Stark shift of trifluoromethanethiol at 30 kV/cm

Treat trifluoromethanethiol (SMILES FC(F)(F)S) as a rigid rotor with principal axes a, b and c, ignoring nuclear spin. Its calculated dipole (B3LYP/def2-SVPD) is 1.2 D along the a axis and 0.86 D along the b axis. With no angular momentum about the field, a state is a function of the field's direction n = (x, y, z) in the frame (a, b, c). In GHz, with its rounded rotational constants, a coupling of 0.5034 per D·kV/cm and L = −i n×∇ on the unit sphere,

H = 5.587 L_x² + 3.229 L_y² + 3.176 L_z² − 18.1x − 13y.

Bound its lowest eigenvalue E, and how well 30 kV/cm orients the dipole. All claims are about this model, not about experiment.

Bounds, including derived ones and any figure marked "at least", are rounded outwards (lower ones down, upper ones up), and the field term's minimum is rounded down. Gaps and percentages come from the printed bounds.

The field term alone gives E ≥ −22.2848. To use the kinetic energy, take Barta's bound E ≥ min Hψ/ψ with ψ = exp(k·n). The linear part of this local energy is (6.405k_x − 18.1)x + (8.763k_y − 13)y, when k_z = 0, and the rest is −5.587(n×k)_x² − 3.229(n×k)_y² − 3.176(n×k)_z². Cancelling the linear part, with k ≈ (2.83, 1.48, 0), proves E ≥ −38.1, worse than before. The better choice k = (1.24, 0.76, 0) has

Hψ/ψ ≈ −10.158x − 6.34y − 1.834x² + 5.986xy − 4.883y² − 8.192z².

Add 8.2(x² + y² + z² − 1), which is zero, and complete the squares:

6.366(x + 0.4702y − 0.7979)² + 1.909(y − 0.4096)² + 0.008038z² − 12.573.

Done in exact fractions, this gives E ≥ −12.58.

From above, k = (1.5, 0.9, 0) has |⟨n⟩| = coth 2|k| − 1/(2|k|) = 0.7159997, with |k| = 1.749286, and energy (0.7159997/1.749286)(3.2025·1.5² + 4.3815·0.9² − 18.1·1.5 − 13·0.9). Hence E ≤ −11.499.

For a convergent ladder, keep the spherical harmonics up to J, and within the rest replace the field term by its minimum, about −22.2848. That lowers H and leaves only shell J + 1 coupled; higher shells lie above 3.176(J + 2)(J + 3) − 22.2848. At J = 0 the coupled levels solve E = −18.1²/[3(−15.88 − E)] − 13²/[3(−13.52 − E)], the rest of shell 1 lies at −13.47, and the bound is the least of all these.

J | lower | Ritz (upper) | gap/|E| | time
0 | −23 | 0 | 199% | 4 ms
1 | −14.5 | −9.7 | 42% | 4 ms
2 | −11.67 | −11.42 | 2.2% | 5 ms
3 | −11.5593 | −11.5533 | 0.052% | 6 ms
4 | −11.557650 | −11.557575 | 0.00065% | 6 ms
5 | −11.557636 | −11.557635 | 8.7×10⁻⁶% | 9 ms

So the exponentials miss E by 8.8% from below and 0.51% from above, and the ladder passes them at J = 2 and J = 3. Second-order perturbation theory, −(18.1²/6.405 + 13²/8.763)/3 = −23.5, is too low by at least 11. Harmonic libration about the field, with quanta 11.90 and 13.40, gives half their sum less 22.2848, or −9.63, too high by at least 1.9. Taken alone, the dipole along a gives [−9.0156, −9.0155] and the dipole along b gives [−4.7142, −4.7141]; their sum is too low by at least 2.1.

E is concave in the field, and its slope against the relative field is −√(18.1² + 13²)⟨cos⟩, for the angle between dipole and field. At 29.7 and 30.3 kV/cm it is at least −11.39871 and −11.71689, against at most −11.55763 midway. So (−11.39871 + 11.55763)/0.01 ≤ √(18.1² + 13²)⟨cos⟩ ≤ (−11.55763 + 11.71689)/0.01, and for trifluoromethanethiol ⟨cos⟩ lies in [0.7131, 0.7147]. The last Ritz state has ⟨n⟩ = (0.613, 0.37, 0), uncertified, for a dipole along (0.812, 0.583, 0). The next eigenvalue of this H, 6.405 above E without a field, lies in [1.712663, 1.712674] by the last row's matrices, which is 13.2702 to 13.2704 above it.

Gaps and ratios use the printed bounds unless stated. Intermediate decimals and uncertified values are each rounded from full precision. The comparisons with E use the table's best bounds, which are tighter than the worked exponentials'.